Band bottom of a hexagonal array of dots and antidots with space group P31m

A particle in the infinite continuum has H = −∇²/(4π²) + V. The cell is spanned by two unit vectors 120° apart and a perpendicular one of length 0.8. With centres in fractional coordinates, V = −15 in balls of radius 0.22 centred at (0, 0.45, 1/3), (0.45, 0, 1/3) and (0.55, 0.55, 1/3); V = 15 in balls of radius 0.11 centred at (1/3, 2/3, 0) and (2/3, 1/3, 0); and V = 0 elsewhere. Bound its least energy E₀.

Bounds are rounded outwards (lower ones down, upper ones up), and each term in a sum's upper bound is rounded up. Percentage widths come from the printed numbers.

The balls fill f = 3×(4π/3)×0.22³/(0.8×√3/2) ≈ 0.19313 and 2×(4π/3)×0.11³/(0.8×√3/2) ≈ 0.016094 of the cell. So ⟨V⟩ ≈ −2.656, its variance is σ² ≈ 40.024, and −15 ≤ E₀ ≤ −2.65. Wave vectors are listed in the reciprocal basis, so exp(2πi G·r) is periodic for integers G = (h, j, l), and |G|² = (4/3)[h² + hj + j² + 1.171875l²]. The ground state is periodic, and every wave but the constant has kinetic energy t = |G|² ≥ 4/3. Temple's bound fails, since 4/3 − 15 doesn't exceed ⟨V⟩. Capping all those t at 4/3 lowers H to 4/3 + V minus 4/3 times the projector on the constant. So E is a lower bound if 4/3 + V − E is positive, with harmonic mean at least 4/3. At E = −13.95 that mean is 1/(0.19313/(4/3 − 1.05) + 0.016094/(4/3 + 28.95) + 0.790776/(4/3 + 13.95)) ≈ 1.363.

The Fourier coefficients are V(G) = Σ V f F S, where F = 3(sin x − x cos x)/x³ at x = 2π|G| × radius, and S is the mean of exp(−2πi G·r) over the centres. Let w sum |V(G)|² over a set of equivalent G, so that by Parseval the w total σ². Off the constant, H ≥ t − 15, so by the Schur complement any E below −41/3 with Σ w/(t − 15 − E) ≤ ⟨V⟩ − E is a lower bound. Try E = −15.14, with F and w calculated from unrounded values:

G | count | t | x | F | S | w | w/(t + 0.14) ≤
(1, 0, 0) | 6 | 4/3 | 1.60, 0.80 | 0.767, 0.938 | −0.301, −0.5 | 1.85 | 1.256
(0, 0, 1) | 2 | 1.5625 | 1.73, 0.86 | 0.732, 0.927 | −0.5 − 0.866i, 1 | 10.0327 | 5.893
(1, 0, 1) | 12 | 139/48 | 2.35, 1.18 | 0.545, 0.868 | 0.150 + 0.260i, −0.5 | 3.439 | 1.133
(1, 1, 0) | 6 | 4 | 2.76, 1.38 | 0.417, 0.822 | −0.364 − 0.402i, 1 | 3.864 | 0.934
(2, 0, 0) | 6 | 16/3 | 3.19, 1.60 | 0.289, 0.767 | 0.873, −0.5 | 4.075 | 0.745
(2, −1, 1) | 6 | 5.5625 | 3.26, 1.63 | 0.270, 0.758 | 0.530 + 0.115i, 1 | 0.370 | 0.065
(1, 1, 1) | 6 | 5.5625 | 3.26, 1.63 | 0.270, 0.758 | −0.166 + 0.517i, 1 | 1.567 | 0.275
(0, 0, 2) | 2 | 6.25 | 3.46, 1.73 | 0.216, 0.732 | −0.5 + 0.866i, 1 | 1.07 | 0.168

The remaining 13.756, or 34% of σ², has t ≥ 331/48 and adds at most 1.956. The total, 12.425, is under ⟨V⟩ − E ≥ 12.484, so E₀ ≥ −15.14, which is worse than −13.95, and even than min V.

Now keep all waves below t = Λ, and write [g] for a function's matrix in them. Schur's bound subtracts ([V²] − [V]²)/(Λ − 15 − E) from [V]. Capping the kinetic energy at Λ replaces [V] by [1/(Λ + V − E)]⁻¹ − Λ + E, since a positive g is at least [1/g]⁻¹. Either way, E is a lower bound if t plus that matrix has no eigenvalue below E.

waves | Λ | Ritz (upper) | Schur | capped | width/(⟨V⟩ − E₀) | time
1 | 4/3 | −2.65 | −16.55 | −13.95 | 128% | 12 ms
21 | 4 | −8.10 | −16.95 | −12.73 | 53% | 10 ms
47 | 6.90 | −10.14 | −14.92 | −12.05 | 22% | 16 ms
149 | 14.1 | −11.35 | −12.00 | −11.71 | 4.1% | 0.1 s
393 | 26.9 | −11.41 | −11.64 | −11.57 | 1.8% | 1.1 s
977 | 148/3 | −11.450 | −11.526 | −11.512 | 0.71% | 13 s

So −11.512 ≤ E₀ ≤ −11.450. The table's percentages take ⟨V⟩ − E₀ as 8.794. From 149 waves on, the width falls about as Λ^−1.4. The Ritz state has kinetic energy 2.7, and 95% and 0.0038% of its weight in the two sets of balls, which fill 19% and 1.6%.

Second-order perturbation theory has Σw/t ≈ 1.388 + 6.421 + 1.188 + 0.966 + 0.764 + 0.067 + 0.282 + 0.171, plus at most 1.995. Its energy, in [−15.90, −13.90], is provably too low.

At other strengths:

V scaled by | ⟨V⟩ | capped, one wave | E₀ from 393 waves
−1 | 2.66 | −13.69 | [−5.44, −4.54]
0.25 | −0.66 | −2.77 | [−1.667, −1.644]
1 | −2.66 | −13.95 | [−11.57, −11.41]
4 | −10.62 | −58.93 | [−55.96, −55.44]